An SU(N) antiferromagnet on a graph of nine sites and nine bonds

Each site has one of N colours A, B, …, and Pᵢⱼ swaps two sites. Enclose the lowest eigenvalue E₀ of
  (a) H = P₁₂ + 4P₂₃ + P₃₄ + 3P₄₅ + 3P₅₆ + 4P₆₇ + 4P₆₈ + 3P₇₉ + 3P₈₉, with N = 3
  (b) H = P₁₂ + 3P₂₃ + 4P₃₄ + 4P₄₅ + P₅₆ + 4P₆₇ + 4P₆₈ + 3P₇₉ + 3P₈₉, with N = 3
  (c) H = P₁₂ + 2P₂₃ + 2P₃₄ + 2P₄₅ + P₅₆ + 3P₆₇ + 3P₆₈ + 2P₇₉ + 2P₈₉, with N = 3
  (d) H = 4P₁₂ + 4P₂₃ + 3P₃₄ + 3P₄₅ + 3P₅₆ + 4P₆₇ + 4P₆₈ + 3P₇₉ + 3P₈₉, with N = 3

Bounds are rounded outwards (lower ones down, upper ones up). Percentages come from the rounded numbers as printed.

(a) Each swap is ±1, so E₀ ≥ −26. A group of sites is classified by Young diagrams of at most N rows, written by their row lengths. The sum of the swaps of a new site with the group equals the content of the new box, its column minus its row (Jucys and Murphy). Too few colours forbid the lowest contents. The swaps of two new sites with a group add up to their two contents minus their own swap, which must be 1 if their boxes share a row and −1 if they share a column. Split H into the left sides of
  3(P₆₇ + P₆₈ + P₇₉ + P₈₉) ≥ −6: adding 6 and 9 to {7, 8} gives at least 1 − 2 − 1 from (1, 1), −1 + 0 − 1 from (2)
  P₅₆ + P₆₇ + P₆₈ ≥ −2: site 6's box has content at least 1 − N = −2
  P₁₂ + 4P₂₃ + P₃₄ + 3P₄₅ + 2P₅₆ ≥ −11
The shared terms add up: 2 + 1 = 3 for P₅₆; 3 + 1 = 4 for P₆₇, P₆₈. So E₀ ≥ −19.

For an upper bound, take the antisymmetric states of colours ABC on sites 1, 2 and 3; ABC on sites 4, 5 and 6; ABC on sites 7, 8 and 9. A swap is −1 within a group, and between groups its mean is the chance that the two colours agree. So ⟨H⟩ = −1 + 4·(−1) + 1/3 + 3·(−1) + 3·(−1) + 4·(1/3) + 4·(1/3) + 3·(−1) + 3·(−1) = −14.

Hence −19 ≤ E₀ ≤ −14, a gap of 22% of the trial energy's depth below the spectrum's mean (at 26/3).

(b) Each swap is ±1, so E₀ ≥ −27. Split H into the left sides of
  3(P₆₇ + P₆₈ + P₇₉ + P₈₉) ≥ −6: adding 6 and 9 to {7, 8} gives at least 1 − 2 − 1 from (1, 1), −1 + 0 − 1 from (2)
  P₅₆ + P₆₇ + P₆₈ ≥ −2: site 6's box has content at least −2
  P₁₂ + 3P₂₃ + 4P₃₄ + 4P₄₅ ≥ −12
Here 3 + 1 = 4 for P₆₇, P₆₈. So E₀ ≥ −20.

For an upper bound, take the antisymmetric states of colours AB on sites 1 and 2; ABC on sites 3, 4 and 5; ABC on sites 6, 7 and 8; A on site 9. So ⟨H⟩ = −1 + 3·(1/3) + 4·(−1) + 4·(−1) + 1/3 + 4·(−1) + 4·(−1) + 3·(1/3) + 3·(1/3) = −41/3 ≤ −13.6666.

Hence −20 ≤ E₀ ≤ −13.6666, a gap of 28% of the trial energy's depth below the spectrum's mean (at 9).

(c) Each swap is ±1, so E₀ ≥ −18. Split H into the left sides of
  2(P₆₇ + P₆₈ + P₇₉ + P₈₉) ≥ −4: adding 6 and 9 to {7, 8} gives at least 1 − 2 − 1 from (1, 1), −1 + 0 − 1 from (2)
  P₅₆ + P₆₇ + P₆₈ ≥ −2: site 6's box has content at least −2
  P₁₂ + 2P₂₃ + 2P₃₄ + 2P₄₅ ≥ −7
Here 2 + 1 = 3 for P₆₇, P₆₈. So E₀ ≥ −13.

For an upper bound, take the antisymmetric states of colours ABC on sites 1, 2 and 3; BC on sites 4 and 5; ABC on sites 6, 7 and 8; A on site 9. So ⟨H⟩ = −1 + 2·(−1) + 2·(1/3) + 2·(−1) + 1/3 + 3·(−1) + 3·(−1) + 2·(1/3) + 2·(1/3) = −26/3 ≤ −8.6666.

Hence −13 ≤ E₀ ≤ −8.6666, a gap of 30% of the trial energy's depth below the spectrum's mean (at 6).

(d) Each swap is ±1, so E₀ ≥ −31. Split H into the left sides of
  3(P₆₇ + P₆₈ + P₇₉ + P₈₉) ≥ −6: adding 6 and 9 to {7, 8} gives at least 1 − 2 − 1 from (1, 1), −1 + 0 − 1 from (2)
  P₅₆ + P₆₇ + P₆₈ ≥ −2: site 6's box has content at least −2
  4P₁₂ + 4P₂₃ + 3P₃₄ + 3P₄₅ + 2P₅₆ ≥ −16
Here 2 + 1 = 3 for P₅₆; 3 + 1 = 4 for P₆₇, P₆₈. So E₀ ≥ −24.

For an upper bound, take the antisymmetric states of colours ABC on sites 1, 2 and 3; ABC on sites 4, 5 and 6; ABC on sites 7, 8 and 9. So ⟨H⟩ = 4·(−1) + 4·(−1) + 3·(1/3) + 3·(−1) + 3·(−1) + 4·(1/3) + 4·(1/3) + 3·(−1) + 3·(−1) = −49/3 ≤ −16.3333.

Hence −24 ≤ E₀ ≤ −16.3333, a gap of 29% of the trial energy's depth below the spectrum's mean (at 31/3).